Bounds on ground-state correlations in the infinite-U Hubbard model on the diamond chain at n = 7/9

Spin-½ electrons move on an infinite one-dimensional lattice with sites A, B and C in each cell, and the operators c are projected so that no site is doubly occupied. Each cell's bonds, with the far end's cell offset in brackets, are A–B, A–C, B–A(1), C–A(1). Coordination numbers are 4 for A, and 2 for B and C.

  H = −Σ_bonds t T_ij,

with T_ij = Σ_σ (c†_iσ c_jσ + h.c.) and n_i = n_i↑ + n_i↓. Here t = 1. There are n = 7/9 electrons per site, or 7/3 per cell, and e is the ground-state energy per site. What can be proved about ⟨S(A0)·S(B0)⟩ and ⟨T(A0,B0)⟩, with S_i the spin at i, and about other local means, in any ground state averaged over the translations and point symmetries of H? Sites are named by position, so B1 is site B of cell 1.

Bounds and proved ranges are rounded outwards (lower ends down, upper ends up), and a tiny safety margin can shift even round values. Percentages and ratios come from the printed numbers.

Averaging also over spin rotations changes none of the means bounded here. The state's expectation values (moments) have the given density, and obey four more kinds of constraint. Minimizing and maximizing a mean over all symmetric moments that do so is a semidefinite program, whose dual certifies the range.

Positivity: ⟨O†O⟩ ≥ 0 for every O on one bond, and for all linear combinations of the following. Operators are taken from windows: those of radius 0 to 7, counted in bonds, around the site A0 hold 1, 5, 7, 11, 13, 17, 19 and 23 sites. The largest supplies c_i. That of radius 3 supplies S_i; n_i; c†_i c_j; c_i c_j; ñ_i c_j; S_i c_j. Here a pair i, j is a bond; ñ_i = n_i − 2/3. Adjoints and all spin components are included. Positivity is also imposed for all O on the sites A0 B0 C0 A1 B1. These involve 829 moments and give e ≥ −0.5430.

Energy: a ground state lies below every trial state. Uncorrelated sites, filled at random, have energy 0. A Fermi sea with one fixed spin direction on each site (a net spin of 0.39 per site) gives e ≤ −0.5197. A matrix-product state of bond dimension 16 gives e ≤ −0.5197, with Sᶻ = 7/6 per cell. So the moments' energy is held below −0.5197.

Stationarity: ⟨[H, O]⟩ = 0 for every number-conserving O. A search among O of low degree gave twelve independent equations with no new moments, raising the bound to −0.5426. An example follows. We write S_ij = ½ c†_i σ c_j + h.c. (σ being the Pauli matrices).
O = Σ_σ c†_iσ c_jσ − h.c., with i = B1, j = A1, gives after merging equivalent terms
  −2⟨n(A1)⟩ + 2⟨n(B1)⟩ + ⟨T(B1,C1)⟩ − ⟨T(A1,A2)⟩ + ⟨T(B0,B1)⟩ + ⟨T(C0,B1)⟩ − 0.5⟨n(A1) T(B1,C1)⟩ + 2⟨S(A1)·S(B1,C1)⟩ + 0.5⟨n(B1) T(A1,A2)⟩ − 2⟨S(B1)·S(A1,A2)⟩ − 0.5⟨n(A1) T(B0,B1)⟩ + 2⟨S(A1)·S(B0,B1)⟩ − 0.5⟨n(A1) T(C0,B1)⟩ + 2⟨S(A1)·S(C0,B1)⟩ = 0.
From the best trial state's unrounded means these terms are about −1.33334, 1.66666, −0.33333, 0.27566, −0.13783, −0.13783, 0.14911, −0.14910, −0.15286, 0.15286, 0.08394, −0.08394, 0.08394 and −0.08394, which cancel to five decimals. Without stationarity, the moments found at the lowest and highest ⟨S(A0)·S(B0)⟩ make it −0.08 and −0.32.

Stability: the state is a ground state of H − μN for some chemical potential μ, so ⟨O†[H − μN, O]⟩ ≥ 0. This is imposed for linear combinations of one-site operators from the window of radius 3. Since μ is unknown, they have to conserve N. For Hermitian O it is the sum rule ⟨[O, [H, O]]⟩ ≥ 0:
  O = n(A0) gives 4⟨T(A0,B0)⟩ ≥ 0.

The table has the proved ranges as constraints are added, and then as some are weakened again.
constraints | ⟨S(A0)·S(B0)⟩ | ⟨T(A0,B0)⟩ | seconds
single bonds and energy | −0.446 to 0.149 | 0.3897 to 0.4715 | <0.1
positivity and energy | −0.138 to 0.138 | 0.3897 to 0.4073 | 4
+ stationarity | −0.135 to 0.133 | 0.3897 to 0.4069 | 4
+ stability | −0.135 to 0.133 | 0.3897 to 0.4069 | 4
no energy ceiling | −0.292 to 0.195 | −0.0001 to 0.4069 | 3
no energy ceiling and no stability | −0.292 to 0.195 | −0.4069 to 0.4069 | 4
For ⟨S(A0)·S(B0)⟩, stationarity narrows the range by 2.9%. With no ceiling it is 1.8 times as wide. For ⟨T(A0,B0)⟩, stationarity narrows the range by 2.3%. With no ceiling it is 24 times as wide, and there stability cuts 50% of the range.

With all constraints, the proved ranges are these, beside uncertified values.
mean | bonds apart | proved range | best trial state
⟨n(B0)⟩ | 0 | 0.817 to 0.845 | 0.833
⟨n(A0)⟩ | 0 | 0.643 to 0.699 | 0.667
⟨T(A0,B0)⟩ | 1 | 0.3897 to 0.4069 | 0.3898
⟨T(A0,A1)⟩ | 2 | −0.371 to 0.198 | −0.276
⟨T(B0,C0)⟩ | 2 | −0.357 to 0.212 | −0.333
⟨T(B0,C1)⟩ | 2 | −0.292 to 0.243 | −0.138
⟨S(A0)·S(B0)⟩ | 1 | −0.135 to 0.133 | 0.129
⟨S(A0)·S(A1)⟩ | 2 | −0.211 to 0.115 | 0.106
⟨S(B0)·S(C0)⟩ | 2 | −0.397 to 0.173 | 0.167
⟨S(B0)·S(B1)⟩ | 2 | −0.464 to 0.177 | 0.172
⟨n(A0) n(B0)⟩ | 1 | 0.501 to 0.544 | 0.518
⟨n(A0) n(A1)⟩ | 2 | 0.371 to 0.472 | 0.425
⟨n(B0) n(C1)⟩ | 2 | 0.646 to 0.711 | 0.690
⟨n(B0) n(C0)⟩ | 2 | 0.641 to 0.697 | 0.667

The sign of the spin correlation is left open for ⟨S(A0)·S(B0)⟩, ⟨S(A0)·S(A1)⟩, ⟨S(B0)·S(C0)⟩ and ⟨S(B0)·S(B1)⟩. The ranges prove, for instance, ⟨n(B0)⟩ > ⟨n(A0)⟩, ⟨n(B0) n(C1)⟩ > ⟨n(A0) n(A1)⟩ and ⟨n(B0) n(C0)⟩ > ⟨n(A0) n(A1)⟩. The energy itself is known to 4.4% of the 0.5197 gained over the uncorrelated sites: −0.5426 ≤ e ≤ −0.5197.